TM gap above band 1 of a rectangular photonic crystal of round rods, with plane group pm

Light in the plane of an infinite crystal obeys −∇²E = (2πν)² εE, for the field perpendicular to the plane, where ν is 1 over the vacuum wavelength. The cell is spanned by perpendicular vectors of lengths 1 and 1.25. With centres in fractional coordinates, ε = 16 in discs of radius 0.07 centred at (1/4, 1/4) and (3/4, 1/4); ε = 16 in a disc of radius 0.15 centred at (0, 0.85); and ε = 1 elsewhere. Bound max ν₁(k) and min ν₂(k) over the Brillouin zone.

Bounds, including that on |k|, are rounded outwards (lower ones down, upper ones up). So are the percentages that bound gap/midgap, which come from the printed bounds on ν.

Wave vectors are listed in the reciprocal basis, so exp(2πi G·r) is periodic for integers G = (h, j), and |G|² = h² + 0.64j². The discs fill f = 2×π×0.07²/1.25 ≈ 0.02463 and π×0.15²/1.25 ≈ 0.05655 of the cell. So ε has mean 2.218 and Fourier coefficients 15 × Σ f F S, where F = 2J₁(x)/x at x = 2π|G| × radius, and S is the mean of exp(−2πi G·r) over the centres. These are the first few, with each entry calculated from unrounded values:

G | G² | x | F | S | coefficient
(0, 1) | 0.64 | 0.35, 0.75 | 0.985, 0.931 | −i, 0.588 + 0.809i | 0.464 + 0.275i
(1, 0) | 1 | 0.44, 0.94 | 0.976, 0.893 | 0, 1 | 0.757
(1, 1) | 1.64 | 0.56, 1.21 | 0.961, 0.829 | 0, 0.588 + 0.809i | 0.413 + 0.569i
(0, 2) | 2.56 | 0.70, 1.51 | 0.939, 0.741 | −1, −0.309 + 0.951i | −0.541 + 0.598i
(1, 2) | 3.56 | 0.83, 1.78 | 0.916, 0.654 | 0, −0.309 + 0.951i | −0.171 + 0.527i
(2, 0) | 4 | 0.88, 1.88 | 0.906, 0.617 | −1, 1 | 0.188
(2, 1) | 4.64 | 0.95, 2.03 | 0.892, 0.566 | i, 0.588 + 0.809i | 0.282 + 0.718i

Write [g] for a function's matrix in the kept plane waves. Ritz's method, with [ε], gives upper bounds. By Cauchy–Schwarz, multiplication by a positive g is at least the operator that is [1/g]⁻¹ on those waves and 0 on the rest. Apply that to g = c − ε, with a constant c > 16. The omitted waves then decouple and see ε = c. So replacing [ε] by c − [1/g]⁻¹ gives lower bounds, so long as each omitted wave has |k + G|² ≥ cν².

For example, at k = (0, 1/2) keep the two waves with |k + G|² = 0.16, the next having 1.16. The better standing wave puts 0.0812 + 0.0360 of its square in the discs, so its Ritz value is ν² ≈ 0.16/(0.1172×16 + 0.8828×1), and ν₁ ≤ 0.241. For ν = 0.195, c ≈ 30.51, and the replacement's larger eigenvalue is c − 1/(0.1172×0.068918 + 0.8828×0.033887) ≈ 4.189, at most |k|²/ν² ≈ 4.208. So ν₁ ≥ 0.195 there.

Symmetry and time reversal leave 1/4 of the zone, a quadrilateral with corners Γ = (0, 0), Y = (0, 1/2), X = (1/2, 0) and S = (1/2, 1/2). There |k| ≤ 0.641, so c = (least omitted |G| − 0.641)²/0.47², rounded down, serves up to ν = 0.47. Where a coarse search puts the edges:

waves | next G² | c | ν₁ at S | ν₂ at Y | time
15 | 4 | 8.36 | ≤ 0.291, no lower bound | ≤ 0.303, no lower bound | 5 ms
47 | 11.56 | 34.4 | [0.2698, 0.2797] | [0.276, 0.298] | 14 ms
133 | 35.24 | 126 | [0.2777, 0.2792] | [0.2936, 0.2959] | 73 ms
353 | 89.96 | 354 | [0.27874, 0.27902] | [0.29513, 0.29560] | 0.8 s

With 353 waves, the symmetry points and corners have:

k | vacuum ν² | ν₁ | ν₂
Γ | 0, 16/25 (×2) | [0.000, 0.001] | [0.384, 0.386]
Y | 4/25 (×2) | [0.220, 0.222] | [0.295, 0.296]
X | 1/4 (×2) | [0.255, 0.257] | [0.385, 0.387]
S | 0.41 (×4) | [0.278, 0.280] | [0.435, 0.437]

The quadratic form is convex in k. So on a triangle, the top Ritz value in the centre's lowest state is greatest at a corner, and bounds ν₁ from above. Five triangles give ν₁ ≤ 0.3143:

corners | its ν there
Γ, Y, (1/4, 1/4) | 0.0371, 0.2556, 0.2058
Γ, X, (1/4, 1/4) | 0.0541, 0.3115, 0.2033
(1/4, 1/4), Y, (1/4, 1/2) | 0.2127, 0.2317, 0.2642
(1/4, 1/4), (1/4, 1/2), S | 0.2339, 0.2561, 0.3086
(1/4, 1/4), X, S | 0.2322, 0.2695, 0.3143

For ν₂, take the lower-bound form, replace it by its tangent in k at the centre, and add a large penalty, of rank one, on its own lowest state there. The least eigenvalue is then at most ν₂², and concave in k, so it's least at a corner. Five triangles give ν₂ ≥ 0.2573:

corners | its ν there
Γ, (0, 1/4), (1/4, 1/4) | 0.3764, 0.3480, 0.3570
Γ, X, S | 0.3096, 0.3371, 0.3575
(0, 1/4), Y, (1/4, 1/4) | 0.3464, 0.2573, 0.3579
(1/4, 1/4), Y, (1/4, 1/2) | 0.3545, 0.2599, 0.3254
(1/4, 1/4), (1/4, 1/2), S | 0.3407, 0.3306, 0.4148

Now bisect the worst cell repeatedly, each half keeping its parent's bound if that is better.

triangles | max ν₁ ≤ | min ν₂ ≥ | gap/midgap ≥ | time
2 + 2 | 0.3771 | 0.2401 | not proved | 0.5 s
5 + 5 | 0.3143 | 0.2573 | not proved | 1.5 s
20 + 20 | 0.2808 | 0.2948 | 4.8% | 7.9 s
80 + 80 | 0.2791 | 0.2951 | 5.5% | 25 s

So 0.2791 < ν < 0.2951 has no TM mode. Conversely ν₁ ≥ 0.27874 at S and ν₂ ≤ 0.2956 at Y, which encloses both edges and limits the ratio to 5.9%. Before rounding, the cutoff's uncertainty in those two levels makes up nearly all of the enclosures' combined width. Those two Ritz states hold 90% and 53% of their electric energy where ε = 16.

TE modes fill this gap: band 1 runs from 0 at Γ to above 0.469 at S.

With 147 waves and other sizes:

radius | max ν₁ | min ν₂
0.055, 0.135 | [0.295, 0.299] | [0.321, 0.326]
0.065, 0.145 | [0.283, 0.286] | [0.302, 0.306]
0.075, 0.155 | [0.271, 0.274] | [0.283, 0.287]
0.085, 0.165 | [0.261, 0.263] | [0.266, 0.270]